LiH³⁺ at a bond length of 0.5 in a magnetic field of 20: finding a lower bound with a short, complete proof

An electron moves around two fixed nuclei on the z axis: A, of charge 3, at z = −0.25, and B, of charge 1, at z = 0.25. Its distances are a from A, b from B and ρ from the axis. A magnetic field of strength 20 is parallel to z. In the symmetric gauge, and with spin left out, it adds 20²/8 times the squared distance from the axis. E is the lowest level with angular momentum 0 about the z axis. In atomic units, without the constant Coulomb energy between A and B,
  H = −∇²/2 + V, with V = −3/a − 1/b + 50ρ².
A large variational calculation gives a computed E, which guides the searches but is not used in the proofs. The task is to prove a lower bound without a basis set, and to find an upper bound.

Use the prolate spheroidal coordinates λ = 2(a + b) and μ = 2(a − b), and let p = λ² − μ², so that λ ≥ 1, −1 ≤ μ ≤ 1 and V = 25(1 − μ²)(λ² − 1)/8 − 16λ/p + 8μ/p. The lowest state is unique and has no nodes, so it is a function of λ and μ. With Δ = ∇²,
  |∇λ|² = 16(λ² − 1)/p, |∇μ|² = 16(1 − μ²)/p, ∇λ·∇μ = 0, Δλ = 32λ/p, Δμ = −32μ/p.

The local energy of φ = exp(−S) is
  W = Hφ/φ = V + ΔS/2 − |∇S|²/2.
For any state ψ of this form, integration by parts gives ⟨ψ|H − W|ψ⟩ = ∫|∇ψ − ψ∇φ/φ|²/2 ≥ 0, so E ≥ inf W (Barta's inequality). Here S must be finite inside the region. It may have cusps, but no kink across a surface, which would add a delta function to W. To be checked by hand, the proof must be short, so allow at most 25 terms in the numerator of W minus a constant, as one fraction in λ and μ. Limits are for ε → 0⁺. Proved bounds are rounded outwards, the window comes from the printed bounds, and its percentage is rounded up.

A beam search adds simple terms to S one at a time, within that limit, with constants sized from the variational calculation. At each step it keeps up to three forms of S, judged by their gap to the computed E and the length of the numerator, and in all it tries about 120. The steps below retrace the start of the winning form, and show in hindsight that all but the last fall short of the final bound. Each new term is compared with others that are picked afterwards, from those that do clearly worse, or from the best few of those that are too long for the search.

Start with S = αλ + βμ, for which
  W = −8α²(λ² − 1)/p − 8β²(1 − μ²)/p + 25(1 − μ²)(λ² − 1)/8 + 16(α − 1)λ/p + 8(1 − 2β)μ/p.
A search over simple configurations finds a few that bound inf W from above.
  At λ = 1, μ = ε − 1 (at A), εW tends to C₁ = 8α + 8β − 12, which must not be negative.
  At λ = 2, μ = 1 (on the axis, 0.25 from B), W is W₁ = −8α² + 32α/3 − 16β/3 − 8.
So inf W ≤ W₁ + 2C₁/3 = −8α² + 16α − 16 = −8 − 8(α − 1)². Whatever the coefficients, that is at most −8.

Some candidates for a term γf, with all the coefficients optimized (computed):
  f | terms in the numerator | best γ | inf W
  λμ⁴ | 16 | −0.072 | −6.1
  1/λ² | 14 | no gain (meaning under about 1% of what is left to gain)
  ln(1 + μ²) | 20 | −0.16 | −6.6
  λ²(1 − μ²) | 15 | 0.11 | −3.4
  μ²/(3 + λ) | 34 | −0.44 | −6.6
  μ²/(1 + μ²) | 30 | −0.22 | −7.0
  μ⁴ | 13 | −0.060 | −6.6
The winning form has f = λ²(1 − μ²), for which Δf = −32(1 − 2λ² − μ²)/p, so that S = αλ + βμ + γλ²(1 − μ²).
The winning form has three more terms, μ³, λ(1 − μ²)(λ² − 1)/(1 + λ) and (1 − μ²)(λ² − 1)/(1 + λ), which raise inf W to about −2.40 (computed). But no short proof is found beyond this step, so stop here.
This step's optimum has α ≈ 0.926, β ≈ 0.583 and γ ≈ 0.114. To leave room to round the coefficients, aim for E ≥ −3.6. No short proof of that is found, nor of E ≥ −4, so settle for E ≥ −5. The best bound proved along the way is E ≥ −2.46, with S = 43λ/50 + 14μ/25 + 2λ²(1 − μ²)/25 − μ³/50 + 9λ(1 − μ²)(λ² − 1)/(50(1 + λ)) − 11(1 − μ²)(λ² − 1)/(100(1 + λ)), but its proof is not short enough to check by hand.

Round the coefficients to fractions one at a time, optimizing the rest again. Repeat with larger denominators, and keep the shortest proof found. With S = λ + μ/2 + λ²(1 − μ²)/6,
  ∂S/∂λ = 1 + λ(1 − μ²)/3
  ∂S/∂μ = 1/2 − λ²μ/3
  ΔS = −16(1 − 6λ + 3μ − 2λ² − μ²)/(3p)
Multiply W + 5 by D = 72(λ² − μ²), which is positive, one part at a time:
  D(V + 5) = −1152λ + 576μ + 135λ² − 135μ² + 225λ⁴ − 225μ⁴ − 225λ⁴μ² + 225λ²μ⁴
  DΔS/2 = −192 + 1152λ − 576μ + 384λ² + 192μ²
  D|∇S|²/2 = 64(3 + λ − λμ²)²(λ² − 1) + 16(1 − μ²)(3 − 2λ²μ)²
    = −432 − 384λ + 512λ² − 144μ² + 384λ³ − 192λ²μ + 384λμ² + 64λ⁴ + 128λ²μ² − 384λ³μ² + 192λ²μ³ − 64λ⁴μ² − 64λ²μ⁴
  N = D(W + 5) = 240 + 384λ + 7λ² + 201μ² − 384λ³ + 192λ²μ − 384λμ² + 161λ⁴ − 128λ²μ² − 225μ⁴ + 384λ³μ² − 192λ²μ³ − 161λ⁴μ² + 289λ²μ⁴
W is lowest near λ = 1.9, μ = −0.54, so try simple squares, including some that are small there, along with factors that can't be negative in any configuration, and choose among them by linear programming:
  N = 24λ(1 − μ²)(2 − λ)²(4 + 5λ) + 96(1 − μ²)(5μ + λ²)²/5 + 109(1 − μ²)(3 − λ²)²/5 + 10(1 − 3μ²)²(2 + 3λ²) + 119/5 + 59λ²/5 + 186μ²/5 + 86λ²μ²/5 + 75μ⁴ + 19λ²μ⁴
In the final forms, every term is a product of squares and of factors that are nonnegative in the allowed ranges, so W ≥ −5 everywhere, and E ≥ −5.

For an upper bound, try ψ = P exp(−S), with S = αλ and P a polynomial. With the parameters optimized (computed), a constant polynomial gives 0.19. Add up to three more terms, one at a time, for as long as each closes at least 5% of the gap to the computed E and leaves the working short.
For the first of them, 11 candidates are tried. The best, and a few of those that do clearly worse, would give:
  μ⁴: 0.07
  μ: −0.72
  μ³: −0.25
Keep μ.
The other 10 are tried for the next term, and are listed in the same way:
  λ²μ²: −1.24
  λμ²: −1.23
  μ⁴: −0.96
  λ: −0.85
Keep λ²μ².
The other nine are tried for the next term, and are listed in the same way:
  (1 − μ²)(λ² − 1): −1.38
  λμ²: −1.25
  λ³: −1.43
Keep λ³.

Take S = 4λ/3 and P = 54 − 33μ + 10λ²μ² − λ³. By the variational principle E ≤ ⟨WP² + |∇P|²/2⟩/⟨P²⟩, where ⟨X⟩ is the mean of X with weight exp(−2S). Here
  W = V + ΔS/2 − |∇S|²/2 = 128/(9p) − 25/8 + 16λ/(3p) + 8μ/p − 128λ²/(9p) + 25λ²/8 + 25μ²/8 − 25λ²μ²/8
  P² = 2916 − 3564μ + 1089μ² − 108λ³ + 66λ³μ + 1080λ²μ² − 660λ²μ³ + λ⁶ − 20λ⁵μ² + 100λ⁴μ⁴
  |∇P|²/2 = (8712(1 − μ²) − 320λ²(33μ − 33μ³ + 10μ⁴) + 8λ⁴(400μ² − 9) + 960λ³μ² + 72λ⁶ − 960λ⁵μ²)/p
The volume element is proportional to λ² − μ², with μ from −1 to 1 and λ from 1 to ∞. Every integrand is then a polynomial times exp(−kλ), and the integrals Aₙ of λⁿ exp(−kλ) obey Aₙ = A₀ + nAₙ₋₁/k.
With the exact means, ⟨P²⟩ ≈ 3664 and ⟨WP² + |∇P|²/2⟩ ≈ −5178, which proves E ≤ −1.41.

Together, −5 ≤ E ≤ −1.41, a window of 3.59. The continuum starts at 10, so the state is bound, and the window is at most 32% of its binding energy.